Pairing of 6 active electrons in shells of a circular disc: quasi-spin bounds

Above six frozen levels, the model keeps four levels at ε = 0, 1.3, 1.7, 1.9 (in model units), with room for Ω = 2, 2, 1, 2 time-reversed pairs. All 6 electrons are paired (seniority 0). With p_j pairs in level j, and S₊ = Σ S_j₊ creating a pair in any state,
H = 2.6 p₂ + 3.4 p₃ + 3.8 p₄ − G S₊S₋, G = 0.25.
Bound the lowest energy E in this sector.

Bounds are rounded outwards (lower ones down, upper ones up), and the terms that go into them to the safe side. Gaps come from the printed numbers, unless stated otherwise.

The levels are quasi-spins 1, 1, 1/2, 1, with S_j₊S_j₋ = p_j(Ω_j − p_j + 1). The Fermi sea p = (2, 1, 0, 0) gives E ≤ 2.6 − 0.25·(2·1 + 1·2) = 1.6. The total quasi-spin is ≤ 7/2, so its Casimir gives S₊S₋ ≤ 3·5 = 15 and E ≥ 2.6 − 0.25·15 = −1.15. The state φ that attains 15 fills each level to 3/7, and has energy (3/7)·16.2 − 3.75 ≤ 3.193.

Cauchy–Schwarz. With weights w = 0.39, 0.32, 0.11, 0.18 of sum 1, S₊S₋ ≤ Σ S_j₊S_j₋/w_j, so H ≥ Σ f_j(p_j) with convex f_j:
f₁ = −(0.25/0.39) p(3 − p), increments −1.282, 0
f₂ = 2.6 p − (0.25/0.32) p(3 − p), increments 1.038, 2.600
f₃ = 3.4 p − (0.25/0.11) p(2 − p), increments 1.127
f₄ = 3.8 p − (0.25/0.18) p(3 − p), increments 1.022, 3.800
The 3 smallest increments end at 1.022 (next: 1.038) and give p = (2, 0, 0, 1), so E ≥ −1.2821 + 0 + 0 + 1.0222 ≥ −0.260.

Pair vibrations (RPA). Close the lowest level, with two pairs and energy 0. Let b = S_j₋/√Ω_j above and S_j₊/√Ω_j below. Then b†b is at most the number of excitations and [b, b†] ≤ 1, so Bogoliubov's sum of squares for true bosons, if stable, still bounds H from below. Give the bosons the coupling 0.19, and bound the other 0.06 of G by the Casimir. The modes solve
2/z + 2/(2.6 − z) + 1/(3.4 − z) + 2/(3.8 − z) = 1/0.19.
At z = 1.8078 the left side is at most 1.10632 + 2.52462 + 0.62807 + 1.00392 < 1/0.19, so this chemical potential is stable, and the root below that is ≤ 0.6114. Its shift from the closed level gives the zero-point energy, and the extra pair counts at the chemical potential, so E ≥ 0 + 1.8078 − (0.6114 − 0) − 0.06·15 ≥ 0.296.

Two-level pieces. Write H as a sum of three pieces, each with one step of the spectrum and a share of G, so that E is at least the sum of their minima. With q pairs above level k, a piece is tridiagonal in q, for two quasi-spins that Perron–Frobenius makes maximal.
k | piece | quasi-spins | q | lowest ≥
1 | 2.6 q − 0.1775 S₊S₋ | 1, 5/2 | 1 to 3 | 1.1269
2 | 0.8 q − 0.065 S₊S₋ | 2, 3/2 | 0 to 3 | −0.5059
3 | 0.4 q − 0.0075 S₊S₋ | 5/2, 1 | 0 to 2 | −0.0701
Piece 1 has diagonal (1.3575, 3.425, 6.2025) and off-diagonal −0.1775·(4, √18). Shifted by −1.1269, its pivots are 0.231, 0.112, 0.015 > 0.
Piece 2 has diagonal (−0.39, 0.215, 1.08, 2.205) and off-diagonal −0.065·(√18, √24, √12). Shifted by 0.5059, its pivots are 0.116, 0.0647, 0.0194, 0.099 > 0.
Piece 3 has diagonal (−0.0675, 0.325, 0.7475) and off-diagonal −0.0075·(√18, 4). Shifted by 0.0701, its pivots are 0.00260, 0.00568, 0.66 > 0.
Summing all three, E ≥ 0.550.

Barta. No off-diagonal element of H is positive, so E is at least the least local energy Hψ/ψ of any ψ > 0. With the amplitude Π x_j^p_j on each placement of the 3 pairs, Hψ/ψ = Σ 2ε_j p_j − G[3 + (Σ p_j/x_j)(Σ (Ω_j − p_j) x_j)]. For x = 1, 0.39, 0.22, 0.22, the five lowest of the 13 fillings p and the highest are
(2, 1, 0, 0): 2.6 − 0.25·(3 + 4.5642·1.05) ≥ 0.651
(2, 0, 1, 0): 3.4 − 0.25·(3 + 6.5455·1.22) ≥ 0.653
(0, 0, 1, 2): 11 − 0.25·(3 + 13.6364·2.78) ≥ 0.772
(2, 0, 0, 1): 3.8 − 0.25·(3 + 6.5455·1.22) ≥ 1.053
(1, 0, 1, 1): 7.2 − 0.25·(3 + 10.091·2) ≥ 1.404
(0, 2, 0, 1): 9 − 0.25·(3 + 9.6737·2.44) ≥ 2.349
So E ≥ 0.651.

The projected BCS state (S₁₊ + 0.26 S₂₊ + 0.15 S₃₊ + 0.13 S₄₊)³|0⟩/3! has a squared norm of about 0.218, the t³ coefficient of (1 + t)² (1 + 0.0676 t)² (1 + 0.0225 t) (1 + 0.0169 t)². It has ⟨p⟩ ≈ 1.88, 0.776, 0.139, 0.210 and, from unrounded values, Σ 2ε_j⟨p_j⟩ ≤ 3.28825 and ⟨S₊S₋⟩ ≥ 9.44923, so E ≤ 3.28825 − 0.25·9.44923 ≤ 0.9260. Barta's least and greatest local energies Hψ/ψ for a converged ψ > 0 (13 components, 10 ms) give 0.9178 ≤ E ≤ 0.9179, with ⟨p⟩ ≈ 1.87, 0.790, 0.140, 0.195. That upper bound is a gain of 0.6821 on the sea, of which this projected state misses 1.2%.

The column G = 0.25 gives the gap from each lower bound above to 0.9179, as a share of that gain. The other two use their own gains, and retuned, unrounded bounds.
method | G = 0.0625 | G = 0.25 | G = 1 | time
Casimir | 1676% | 303% | 50% | <1 ms
Cauchy–Schwarz | 757% | 173% | 79% | 40 ms
bosons | 23% | 91% | 30% | 70 ms
two-level pieces | 382% | 54% | 2.7% | 20 ms
Barta | 140% | 39% | 2.8% | 20 ms